A Peierls distortion of the Hubbard model on a branched chain with six sites per cell at n = 1/2

Spin-½ electrons move on an infinite one-dimensional lattice with sites A, B, C, D, E and F in each cell. Each cell's bonds, with the far end's cell offset in brackets, are of three types:
  α: A–B, D–E
  β: A–C, D–F
  γ: B–E, E–B(1)
Coordination numbers are 2 for A and D, 3 for B and E, and 1 for C and F.

  H = −Σ_bonds t T_ij + Σ_sites U d_i,

with T_ij = Σ_σ (c†_iσ c_jσ + h.c.), n_i = n_i↑ + n_i↓ and d_i = n_i↑ n_i↓. Here t = 1 and U = 2. There are n = 1/2 electrons per site, or 3 per cell, and e is the ground-state energy per site. A static distortion multiplies t by 1 + u on A–B, and by 1 − u on D–E, at an elastic cost Ku² per site, with |u| ≤ 1. For which K does the minimum of Φ = e(u) + Ku² provably lie at u ≠ 0, and where?

Bounds on e, Φ and |u| are rounded outwards (lower ones down, upper ones up), and the limits on K down; a tiny safety margin can shift even round values. Gaps come from the printed numbers.

Lower bounds come from Anderson's argument. In a symmetry-averaged state equivalent terms have equal means, so one cell of H − μ Σ n_i has the same mean as any cluster operator h with the same total coefficient for each type of term. That mean is at least the lowest level of h over all particle numbers, or the sum of these if several clusters share h. The equivalent sites are A ~ D, B ~ E and C ~ F. At u ≠ 0 only the symmetries that keep the distortion count, so some types split. The coefficients are optimized on the sites A0 B0 C0 E0 (I) and B0 D0 E0 F0 (II), and then on A0 B0 C0 D0 E0 F0 B1 and A0 B0 E0 A1 B1 C1 E1, there with T_ij and S_i·S_j allowed on further pairs (S_i the spin at i), in 9 s a point. Sites are named by position, so B1 is site B of cell 1. Upper bounds are from matrix-product states of bond dimension up to 56. The gap between the two is given relative to the energy 0.7865 that the undistorted trial state gains over uncorrelated sites, filled at random so as to minimize just the on-site terms. These have energy 0.

At u = 0, with sites numbered from 1 as listed, the coefficients on four sites, at μ = −0.6, round to
  h on I = −1.06 T_12 − 1.06 T_13 − 1.06 T_24 + 2.11 d_1 + 1.54 d_2 + 0.57 d_4 + 2.11 d_3 + 0.63 n_1 + 0.54 n_2 + 0.09 n_4 + 0.63 n_3.
  h on II = −0.94 T_23 − 0.94 T_24 − 0.94 T_13 + 1.89 d_2 + 0.51 d_1 + 1.38 d_3 + 1.89 d_4 + 0.57 n_2 + 0.08 n_1 + 0.49 n_3 + 0.57 n_4.
With 0, 1, 2, … electrons the lowest levels are about 0.00, −1.22, −2.117, −2.120, −1.73, 0.02, 2.35, 5.94, 10.11 on I; 0.00, −1.07, −1.860, −1.854, −1.50, 0.07, 2.15, 5.37, 9.09 on II. The proved minima give e ≥ [−2.1201 − 1.8598 − 0.6 × 3]/6 ≥ −0.9634. A separate certificate, not shown, has less rounded coefficients, and its own minima over all particle numbers give −0.9629.

At u = 0.5, the coefficients on four sites, at μ = −0.59, round to
  h on I = −1.5 T_12 − T_13 − 1.25 T_24 + 2 d_1 + 1.7 d_2 + 2 d_3 + 0.93 d_4 + 0.59 n_1 + 0.38 n_2 + 0.59 n_3 − 0.02 n_4.
  h on II = −0.75 T_13 − 0.5 T_23 − T_24 + 0.3 d_1 + 2 d_2 + 1.07 d_3 + 2 d_4 + 0.21 n_1 + 0.59 n_2 + 0.61 n_3 + 0.59 n_4.
The levels are about 0.00, −1.73, −3.029, −3.028, −2.61, −0.88, 1.51, 5.34, 9.71 on I; 0.00, −0.64, −1.077, −1.074, −0.72, 0.76, 2.73, 5.71, 9.37 on II. The proved minima give e ≥ [−3.0290 − 1.0770 − 0.59 × 3]/6 ≥ −0.9794. A separate certificate with less rounded coefficients gives −0.9792.

The table's other lower bounds, including all those on 7 sites, come from separate certificates that are not shown. Unless stated otherwise, what follows uses the better lower bound in each row.
u | lower bound, 4 sites | lower bound, 7 sites | upper bound | gap
0 | −0.9629 | −0.8226 | −0.7865 | 4.6%
0.1 | −0.9634 | −0.8334 | – | –
0.2 | −0.9653 | −0.8353 | −0.7961 | 5.0%
0.3 | −0.9686 | −0.8393 | −0.8054 | 4.3%
0.4 | −0.9731 | −0.8452 | −0.8171 | 3.6%
0.5 | −0.9792 | −0.8534 | −0.8309 | 2.9%
0.6 | −0.9871 | −0.8638 | −0.8468 | 2.2%
0.8 | −1.0092 | −0.8926 | −0.8845 | 1.0%
1 | −1.0437 | −0.9332 | – | –

The lattice distorts if some trial state has Φ below the lower bound at u = 0:
  u = 0.2: −0.7961 is too high
  u = 0.3: −0.8054 is too high
  u = 0.4: −0.8171 is too high
  u = 0.5: (−0.8226 + 0.8309)/0.5² proves it for K < 0.033
  u = 0.6: (−0.8226 + 0.8468)/0.6² proves it for K < 0.067
  u = 0.8: (−0.8226 + 0.8845)/0.8² proves it for K < 0.096
So u ≠ 0 for every K < 0.096. The bound from four sites would prove nothing. If the trial energy at u = 0 were exact, the limit would be 0.240.

A symmetry reverses u, and e is concave in u since H is linear in it. So between grid points e lies above the chords of the lower bounds. At K = 0.077 the best trial state has Φ ≤ −0.8845 + 0.077 × 0.8² ≤ −0.8352.
range of u | slope of the chord | Φ is at least | verdict
0 to 0.1 | −0.108 | −0.8327 | excluded
0.1 to 0.2 | −0.019 | −0.8327 | excluded
0.2 to 0.3 | −0.04 | −0.8325 | excluded
0.3 to 0.4 | −0.059 | −0.8330 | excluded
0.4 to 0.5 | −0.082 | −0.8342 | excluded
0.5 to 0.6 | −0.104 | −0.8361 | possible
0.6 to 0.8 | −0.144 | −0.8434 | possible
0.8 to 1 | −0.203 | −0.8562 | possible
Solving for the crossings, and rounding outwards, leaves 0.54 ≤ |u| ≤ 1.

At K = 0.053, u = 0.8 gives Φ ≤ −0.8505, which leaves 0.67 ≤ |u| ≤ 1. At K = 0.2, u = 0.2 gives Φ ≤ −0.7881, which leaves |u| ≤ 0.64. At K = 0.5, u = 0 gives Φ ≤ −0.7865, which leaves |u| ≤ 0.34.